A particle in a heptomino

A · · · B
C D E F G

A to G are unit squares. Bound the lowest eigenvalue λ of the continuum −∇² in the lettered region, with ψ = 0 on its walls. How is the kinetic energy shared between the directions?

Bounds, including the ranges in percent, are rounded outwards (lower ones down, upper ones up). Gaps and those ranges come from the printed bounds.

Enlarging the region lowers λ, so the enclosing 5×2 box gives λ ≥ π²(1/25 + 1/4) ≥ 2.862. Rounding it into a disc of the same area 7 also lowers it (Faber–Krahn), so λ ≥ 2.4048²π/7 ≥ 2.595. Along a wall-to-wall chord of length ℓ, the kinetic energy is at least π²/ℓ² per unit probability. Summed over the axis-parallel chords through a point, 1/ℓ² is 1/25 + 1/4 = 29/100 in C and G; 1/25 + 1 = 26/25 in D, E and F; 1/4 + 1 = 5/4 in A and B. So λ ≥ 29π²/100 ≥ 2.862.

The inscribed 5×1 rectangle CDEFG gives λ ≤ 26π²/25 ≤ 10.27. A better trial state mixes the normalized ground states of three rectangles, each extended by zero: u₁ on CDEFG (5×1, level 10.27), u₂ on AC (1×2, level 12.34) and u₃ on BG (1×2, level 12.34). Where they overlap, (∫uᵢuⱼ, ∫∇uᵢ·∇uⱼ) is (0.104, 0.300) for u₁u₂ and u₁u₃. These are rounded to the safe side, and ψ = 10u₁ + 3u₂ + 3u₃ has ∫ψ² ≥ 130.48 and ∫|∇ψ|² ≤ 1285.12, so λ ≤ 9.850.

Hersch's method gives each shared edge its own number p, and adds p∫ψ² over that edge to the energy on one side and −p∫ψ² on the other, which changes nothing in total. Each square then separates into intervals with these Robin coefficients at their ends (∞ at walls), and λ is at least the lowest square's level. The table gives each interval's two coefficients and its ground state, with rounded constants and coordinates measured within the square, and adds up the exact levels, each rounded down.

square | x ends: ground state | y ends: ground state | level ≥
A | (∞, ∞): sin(πx) | (−1.3, ∞): sinh(0.978(1−y)) | 9.86 − 0.96 = 8.90
B | (∞, ∞): sin(πx) | (−1.3, ∞): sinh(0.978(1−y)) | 9.86 − 0.96 = 8.90
C | (∞, 1): sin(2.03x) | (∞, 1.3): sin(2.12y) | 4.11 + 4.49 = 8.60
D | (−1, 0.5): cosh(1.09(1−x) + 0.50) | (∞, ∞): sin(πy) | −1.19 + 9.86 = 8.67
E | (−0.5, −0.5): cosh(1.04x − 0.52) | (∞, ∞): sin(πy) | −1.09 + 9.86 = 8.77
F | (0.5, −1): cosh(1.09x + 0.50) | (∞, ∞): sin(πy) | −1.19 + 9.86 = 8.67
G | (1, ∞): sin(2.03(1−x)) | (∞, 1.3): sin(2.12y) | 4.11 + 4.49 = 8.60

Hence λ ≥ 8.60, set by C and G. Subdividing tightens this. Each row below uses the optimal p on its grid for the lower bound, and Rayleigh–Ritz with piecewise biquadratic functions for the upper one. Graded parts grow as 1:3:5:… from both ends.

parts per side | numbers p | functions | lower | upper | gap/upper | time
1 | 6 | 13 | 8.69 | 9.52 | 8.7% | 10 ms
2 equal | 40 | 81 | 8.87 | 9.38 | 5.4% | 20 ms
4 equal | 192 | 385 | 9.08 | 9.31 | 2.5% | 30 ms
8 equal | 832 | 1665 | 9.190 | 9.288 | 1.1% | 0.1 s
8 graded | 832 | 1665 | 9.232 | 9.281 | 0.53% | 0.1 s
16 graded | 3456 | 6913 | 9.264 | 9.279 | 0.16% | 0.5 s

The certificate's 8.60 closes 89% of the gap between the chords' 2.862 and the upper bound 9.279.

Let T be the ground state's kinetic energy along the x axis. Multiplying that term by t is the same as dividing lengths along the axis by √t, and the new level is at most 9.279 + (t − 1)T.

t | lower | upper | hence
0.25 | 4.6929 | 4.6994 | T ≤ 6.12
0.64 | 7.571 | 7.592 | T ≤ 4.75
0.81 | 8.518 | 8.544 | T ≤ 4.01
1.21 | 9.710 | 9.729 | T ≥ 2.05
1.44 | 9.985 | 10.000 | T ≥ 1.60
4 | 11.291 | 11.298 | T ≥ 0.670

With 9.264 ≤ λ ≤ 9.279, T is 22% to 44% of λ along x (the best trial state has 31.5%).